Temple's inequality by Wick ordering in three dimensions

(a) A particle in three dimensions has H = −∇² + V with V = x⁴/5 + x²y²/5 + z⁴/10 + x² − xz/5 + 4y² + z² (ħ²/2m = 1). E₀ is its lowest energy. Enclose E₀ from the mean and variance of H in a Gaussian.
(b) As in (a), with V = x⁴/5 + x²y²/5 + z⁴/2 + x² − xz/5 + 4y² + z².
(c) As in (a), with V = x⁴/5 + x²y²/5 + 2z⁴ + x² − xz/5 + 4y² + z².

Bounds are rounded outwards (lower ones down, upper ones up), and energy variances are rounded up. Gaps and percentages come from the rounded numbers as printed.

(a) The ground state is unchanged by every reversal of coordinates that keeps V; let E₁ be the next such level. With V₀ = x² + 4y² + z²,
  V − V₀ = (1/5)(x² − 5z²/8)² + 7z⁴/320 + x²y²/5 + (1/4)(xz − 2/5)² − 1/25
V₀'s first such excited state is the one that grows as x² times its Gaussian, at 1 + 2 + 1 + 2 + 2 = 8, so E₁ ≥ 8 − 1/25 > 79/10 = ρ. If E₁ ≥ ρ, then (H − E₀)(H − ρ) ≥ 0, so a state of mean energy η < ρ and variance σ² gives Temple's bounds η − σ²/(ρ − η) ≤ E₀ ≤ η.

If a Gaussian φ² gives x the variance α, the Wick powers :x²: = x² − α, :x³: = x³ − 3αx and :x⁴: = x⁴ − 6αx² + 3α² are orthogonal, with ⟨(:xⁿ:)²⟩ = n!αⁿ. Mixed powers are their products. In them, the constant term of Hφ/φ is η and the rest gives σ².

Take φ = e^(−3x²/4 − y² − z²/2), with variances (1/3, 1/4, 1/2). Then
  Hφ/φ = x⁴/5 + x²y²/5 + z⁴/10 − 5x²/4 − xz/5 + 9/2
    = (1/5):x⁴: + (1/5):x²y²: + (1/10):z⁴: − (4/5):x²: − (1/5):xz: + (1/15):y²: + (3/10):z²: + 509/120
  σ² = (1/5)²(8/27) + (1/5)²(1/36) + (1/10)²(3/2) + (4/5)²(2/9) + (1/5)²(1/6) + (1/15)²(1/8) + (3/10)²(1/2) ≤ 0.223
with 64% of that from :x²:. So η = 509/120 and E₀ ≥ 509/120 − 0.223/(79/10 − 509/120) > 4.1807.

Take φ = e^(−5x²/8 − y² − 9z²/16), with variances (2/5, 1/4, 4/9). Then
  Hφ/φ = x⁴/5 + x²y²/5 + z⁴/10 − 9x²/16 − xz/5 − 17z²/64 + 35/8
    = (1/5):x⁴: + (1/5):x²y²: + (1/10):z⁴: − (13/400):x²: − (1/5):xz: + (2/25):y²: + (1/960):z²: + 227189/54000
  σ² = (1/5)²(384/625) + (1/5)²(1/25) + (1/10)²(2048/2187) + (13/400)²(8/25) + (1/5)²(8/45) + (2/25)²(1/8) + (1/960)²(32/81) ≤ 0.0438
with 56% of that from :x⁴:. So η = 227189/54000 and E₀ ≥ 227189/54000 − 0.0438/(79/10 − 227189/54000) > 4.1953.

So 4.1953 ≤ E₀ ≤ 4.2073, a gap of 0.29% of the zero-point energy. Numerically (uncertified) E₀ ≈ 4.20229. On the same scale the lower bounds 4.1807 and 4.1953 miss it by 0.51% and 0.17%, and the upper bounds 4.2417 and 4.2073 by 0.94% and 0.12%.

(b) With V₀ = 16x²/9 + 4y² + 16z²/9,
  V − V₀ = (1/5)(x² − z²/2 − 35/18)² + (9/20)(z² − 35/27)² + x²y²/5 + (1/5)(xz − 1/2)² − 2531/1620
V₀'s first such excited state is the one that grows as x² times its Gaussian, at 4/3 + 2 + 4/3 + 8/3 + 8/3 = 10, so E₁ ≥ 10 − 2531/1620 > 42/5 = ρ.

Take φ = e^(−3x²/4 − y² − 3z²/4), with variances (1/3, 1/4, 1/3). Then
  Hφ/φ = x⁴/5 + x²y²/5 + z⁴/2 − 5x²/4 − xz/5 − 5z²/4 + 5
    = (1/5):x⁴: + (1/5):x²y²: + (1/2):z⁴: − (4/5):x²: − (1/5):xz: + (1/15):y²: − (1/4):z²: + 53/12
  σ² = (1/5)²(8/27) + (1/5)²(1/36) + (1/2)²(8/27) + (4/5)²(2/9) + (1/5)²(1/9) + (1/15)²(1/8) + (1/4)²(2/9) ≤ 0.249
with 57% of that from :x²:. So η = 53/12 and E₀ ≥ 53/12 − 0.249/(42/5 − 53/12) > 4.354.

Take φ = e^(−2x²/3 − y² − 3z²/4), with variances (3/8, 1/4, 1/3). Then
  Hφ/φ = x⁴/5 + x²y²/5 + z⁴/2 − 7x²/9 − xz/5 − 5z²/4 + 29/6
    = (1/5):x⁴: + (1/5):x²y²: + (1/2):z⁴: − (5/18):x²: − (1/5):xz: + (3/40):y²: − (1/4):z²: + 4219/960
  σ² = (1/5)²(243/512) + (1/5)²(9/256) + (1/2)²(8/27) + (5/18)²(9/32) + (1/5)²(1/8) + (3/40)²(1/8) + (1/4)²(2/9) ≤ 0.136
with 54% of that from :z⁴:. So η = 4219/960 and E₀ ≥ 4219/960 − 0.136/(42/5 − 4219/960) > 4.360.

So 4.360 ≤ E₀ ≤ 4.395, a gap of 0.80% of the zero-point energy. Numerically (uncertified) E₀ ≈ 4.3793. On the same scale the lower bounds 4.354 and 4.360 miss it by 0.58% and 0.44%, and the upper bounds 4.417 and 4.395 by 0.86% and 0.36%.

(c) With V₀ = 9x²/4 + 4y² + 9z²/4,
  V − V₀ = (1/5)(x² − z²/2 − 25/8)² + (39/20)(z² − 25/52)² + x²y²/5 + (1/5)(xz − 1/2)² − 319/130
V₀'s first such excited state is the one that grows as x² times its Gaussian, at 3/2 + 2 + 3/2 + 3 + 3 = 11, so E₁ ≥ 11 − 319/130 > 17/2 = ρ.

Take φ = e^(−x²/2 − y² − z²), with variances (1/2, 1/4, 1/4). Then
  Hφ/φ = x⁴/5 + x²y²/5 + 2z⁴ − xz/5 − 3z² + 5
    = (1/5):x⁴: + (1/5):x²y²: + 2:z⁴: + (13/20):x²: − (1/5):xz: + (1/10):y²: + 24/5
  σ² = (1/5)²(3/2) + (1/5)²(1/16) + 2²(3/32) + (13/20)²(1/2) + (1/5)²(1/8) + (1/10)²(1/8) ≤ 0.655
with 57% of that from :z⁴:. So η = 24/5 and E₀ ≥ 24/5 − 0.655/(17/2 − 24/5) = 3421/740 > 4.622.

Take φ = e^(−2x²/3 − y² − z²), with variances (3/8, 1/4, 1/4). Then
  Hφ/φ = x⁴/5 + x²y²/5 + 2z⁴ − 7x²/9 − xz/5 − 3z² + 16/3
    = (1/5):x⁴: + (1/5):x²y²: + 2:z⁴: − (5/18):x²: − (1/5):xz: + (3/40):y²: + 4579/960
  σ² = (1/5)²(243/512) + (1/5)²(9/256) + 2²(3/32) + (5/18)²(9/32) + (1/5)²(3/32) + (3/40)²(1/8) ≤ 0.422
with 89% of that from :z⁴:. So η = 4579/960 and E₀ ≥ 4579/960 − 0.422/(17/2 − 4579/960) > 4.656.

So 4.656 ≤ E₀ ≤ 4.770, a gap of 2.4% of the zero-point energy. Numerically (uncertified) E₀ ≈ 4.7454. On the same scale the lower bounds 4.622 and 4.656 miss it by 2.6% and 1.9%, and the upper bounds 4.800 and 4.770 by 1.2% and 0.52%.